A ferromagnet with one antiferromagnetic bond on the complete bipartite graph of 3 + 4 sites

For spins ½, Dᵢⱼ = 1/4 − Sᵢ·Sⱼ projects a pair on its singlet. Up to which K is the polarized state, of energy 0, a ground state?
  (a) H = 2D₁₅ + 2D₁₆ + D₁₇ + 2D₂₄ + 2D₂₅ + 2D₂₆ + D₂₇ + 2D₃₄ + 2D₃₅ + 2D₃₆ + D₃₇ − K·D₁₄
  (b) H = D₁₄ + 4D₁₅ + D₁₆ + 4D₁₇ + 4D₂₄ + D₂₅ + D₂₆ + 4D₂₇ + 4D₃₅ + D₃₆ + D₃₇ − K·D₃₄
  (c) H = D₁₄ + D₁₆ + D₁₇ + D₂₄ + 3D₂₅ + D₂₆ + 3D₂₇ + 3D₃₄ + D₃₅ + 3D₃₆ + D₃₇ − K·D₁₅

Bounds are rounded outwards (lower ones down, upper ones up).

(a) By the octopus inequality of Caputo, Liggett and Richthammer, a star of positive couplings obeys Σᵢ JᵢDₖᵢ ≥ Σ JᵢJⱼDᵢⱼ/ΣJ, summed over the pairs of its ends, just as a star of conductances equals a mesh. Remove sites 5, 6, 7, 2 and 3 in turn:
  2D₁₅ + 2D₂₅ + 2D₃₅ ≥ (2/3)D₁₂ + (2/3)D₁₃ + (2/3)D₂₃
  2D₁₆ + 2D₂₆ + 2D₃₆ ≥ (2/3)D₁₂ + (2/3)D₁₃ + (2/3)D₂₃, making (4/3)D₁₂, (4/3)D₁₃ and (4/3)D₂₃
  D₁₇ + D₂₇ + D₃₇ ≥ (1/3)D₁₂ + (1/3)D₁₃ + (1/3)D₂₃, making (5/3)D₁₂, (5/3)D₁₃ and (5/3)D₂₃
  (5/3)D₁₂ + (5/3)D₂₃ + 2D₂₄ ≥ (25/48)D₁₃ + (5/8)D₁₄ + (5/8)D₃₄, making (35/16)D₁₃ and (21/8)D₃₄
  (35/16)D₁₃ + (21/8)D₃₄ ≥ (105/88)D₁₄, making (20/11)D₁₄
So H ≥ (20/11 − K)D₁₄, whatever the number of flipped spins.

One flipped spin with amplitudes cᵢ has 2⟨ψ|Dᵢⱼ|ψ⟩ = (cᵢ − cⱼ)². Take the network's voltages, in reverse order: c₁ = 11, c₄ = 0,
  c₃ = (6c₄ + 5c₁)/11 = 5
  c₂ = (6c₄ + 5c₁ + 5c₃)/16 = 5
  c₇ = (c₁ + c₂ + c₃)/3 = 7
  c₆ = (c₁ + c₂ + c₃)/3 = 7
  c₅ = (c₁ + c₂ + c₃)/3 = 7
Then 2⟨ψ|H|ψ⟩ = 2·4² + 2·4² + 4² + 2·5² + 2·2² + 2·2² + 2² + 2·5² + 2·2² + 2·2² + 2² − 11²K = 220 − 121K. The threshold is exactly K = 20/11 ≈ 1.8182.

Subtracting the mean of c leaves this unchanged, and makes the squared norm 318 − 42²/7 = 66. At K = 2, then, the ground-state energy is at least 20/11 − 2 = −2/11 ≥ −0.1819 and at most (220 − 242)/(2·66) = −1/6 ≤ −0.1666. Numerically (uncertified) it is −0.167.

(b) Remove sites 5, 6, 7, 1 and 2 in turn:
  4D₁₅ + D₂₅ + 4D₃₅ ≥ (4/9)D₁₂ + (16/9)D₁₃ + (4/9)D₂₃
  D₁₆ + D₂₆ + D₃₆ ≥ (1/3)D₁₂ + (1/3)D₁₃ + (1/3)D₂₃, making (7/9)D₁₂, (19/9)D₁₃ and (7/9)D₂₃
  4D₁₇ + 4D₂₇ + D₃₇ ≥ (16/9)D₁₂ + (4/9)D₁₃ + (4/9)D₂₃, making (23/9)D₁₂, (23/9)D₁₃ and (11/9)D₂₃
  (23/9)D₁₂ + (23/9)D₁₃ + D₁₄ ≥ (529/495)D₂₃ + (23/55)D₂₄ + (23/55)D₃₄, making (126/55)D₂₃ and (243/55)D₂₄
  (126/55)D₂₃ + (243/55)D₂₄ ≥ (3402/2255)D₃₄, making (79/41)D₃₄
So H ≥ (79/41 − K)D₃₄.

The voltages are c₃ = 41, c₄ = 0,
  c₂ = (27c₄ + 14c₃)/41 = 14
  c₁ = (9c₄ + 23c₂ + 23c₃)/55 = 23
  c₇ = (4c₁ + 4c₂ + c₃)/9 = 21
  c₆ = (c₁ + c₂ + c₃)/3 = 26
  c₅ = (4c₁ + c₂ + 4c₃)/9 = 30
Then 2⟨ψ|H|ψ⟩ = 23² + 4·7² + 3² + 4·2² + 4·14² + 16² + 12² + 4·7² + 4·11² + 15² + 20² − 41²K = 3239 − 1681K. The threshold is exactly K = 79/41 ≈ 1.9268.

The squared norm becomes 4423 − 155²/7 = 6936/7. At K = 2, then, the ground-state energy is at least 79/41 − 2 = −3/41 ≥ −0.0732 and at most (3239 − 3362)/(2·(6936/7)) = −287/4624 ≤ −0.0620. Numerically it is −0.0622.

(c) Remove sites 4, 6, 7, 2 and 3 in turn:
  D₁₄ + D₂₄ + 3D₃₄ ≥ (1/5)D₁₂ + (3/5)D₁₃ + (3/5)D₂₃
  D₁₆ + D₂₆ + 3D₃₆ ≥ (1/5)D₁₂ + (3/5)D₁₃ + (3/5)D₂₃, making (2/5)D₁₂, (6/5)D₁₃ and (6/5)D₂₃
  D₁₇ + 3D₂₇ + D₃₇ ≥ (3/5)D₁₂ + (1/5)D₁₃ + (3/5)D₂₃, making D₁₂, (7/5)D₁₃ and (9/5)D₂₃
  D₁₂ + (9/5)D₂₃ + 3D₂₅ ≥ (9/29)D₁₃ + (15/29)D₁₅ + (27/29)D₃₅, making (248/145)D₁₃ and (56/29)D₃₅
  (248/145)D₁₃ + (56/29)D₃₅ ≥ (868/957)D₁₅, making (47/33)D₁₅
So H ≥ (47/33 − K)D₁₅.

The voltages are c₁ = 66, c₅ = 0,
  c₃ = (35c₅ + 31c₁)/66 = 31
  c₂ = (15c₅ + 5c₁ + 9c₃)/29 = 21
  c₇ = (c₁ + 3c₂ + c₃)/5 = 32
  c₆ = (c₁ + c₂ + 3c₃)/5 = 36
  c₄ = (c₁ + c₂ + 3c₃)/5 = 36
Then 2⟨ψ|H|ψ⟩ = 30² + 30² + 34² + 15² + 3·21² + 15² + 3·11² + 3·5² + 31² + 3·5² + 1² − 66²K = 6204 − 4356K. The threshold is exactly K = 47/33 ≈ 1.4242.

The squared norm becomes 9374 − 222²/7 = 16334/7. At K = 2, then, the ground-state energy is at least 47/33 − 2 = −19/33 ≥ −0.5758 and at most (6204 − 8712)/(2·(16334/7)) = −4389/8167 ≤ −0.5374. Numerically it is −0.542.